The least kinetic energy at given moments

A state of a particle on the line has ⟨y⟩ = 125/58, ⟨y²⟩ = 717/116, ⟨y³⟩ = 627/29 and ⟨y⁴⟩ = 10245/116, where y = e^(−x). Bound the least possible value T of ‖∇ψ‖² for such a state, with ‖ψ‖ = 1.

Bounds are rounded outwards (lower ones down, upper ones up). Gaps and percentages come from the rounded numbers as printed.

Every real W(x) gives T ≥ ⟨W′ − W²⟩. For W = ΣaᵢWᵢ that is a·b − a·Ma, with bᵢ = ⟨Wᵢ′⟩ and Mᵢⱼ = ⟨WᵢWⱼ⟩, and it is largest at Ma = b/2.

Take W₁ = 1:
  b₁ = 0
  M₁₁ = 1
That gains nothing.

Add W₂ = y:
  b₂ = ⟨−y⟩ = −125/58
  M₁₂ = ⟨y⟩ = 125/58
  M₂₂ = ⟨y²⟩ = 717/116
The best field is W = 15625/10336 − 3625y/5168, so T ≥ (−(3625/5168)·(−125/58))/2 = 15625/20672 > 0.7558.

Add W₃ = y²:
  b₃ = ⟨−2y²⟩ = −717/58
  M₁₃ = ⟨y²⟩ = 717/116
  M₂₃ = ⟨y³⟩ = 627/29
  M₃₃ = ⟨y⁴⟩ = 10245/116
The best field is W = −287358y²/4217801 − 200869y/602543 + 4806521/4217801, so T ≥ (−(200869/602543)·(−125/58) − (287358/4217801)·(−717/58))/2 > 0.7803.

The given moments are those of ψ = (1 + y/2 + y²/2)φ with φ = y e^(−y), as follows from ⟨yⁿ⁺¹⟩/⟨yⁿ⟩ = (n + 2)/2 under φ². In those averages
  norm = ⟨y⁴/4 + y³/2 + 5y²/4 + y + 1⟩ = 15/8 + 3/2 + 15/8 + 1 + 1 = 29/4
  kinetic = ⟨y⁶/4 − y⁵ + y⁴ − y³ + 2y² + 1⟩ = 315/16 − 45/2 + 15/2 − 3 + 3 + 1 = 91/16
so T ≤ (91/16)/(29/4) = 91/116 < 0.7845.

So 0.7803 ≤ T ≤ 0.7845, a gap of 0.54% of the upper bound. The successive lower bounds 0.7558 and 0.7803 reach 96.3% and 99.46% of it.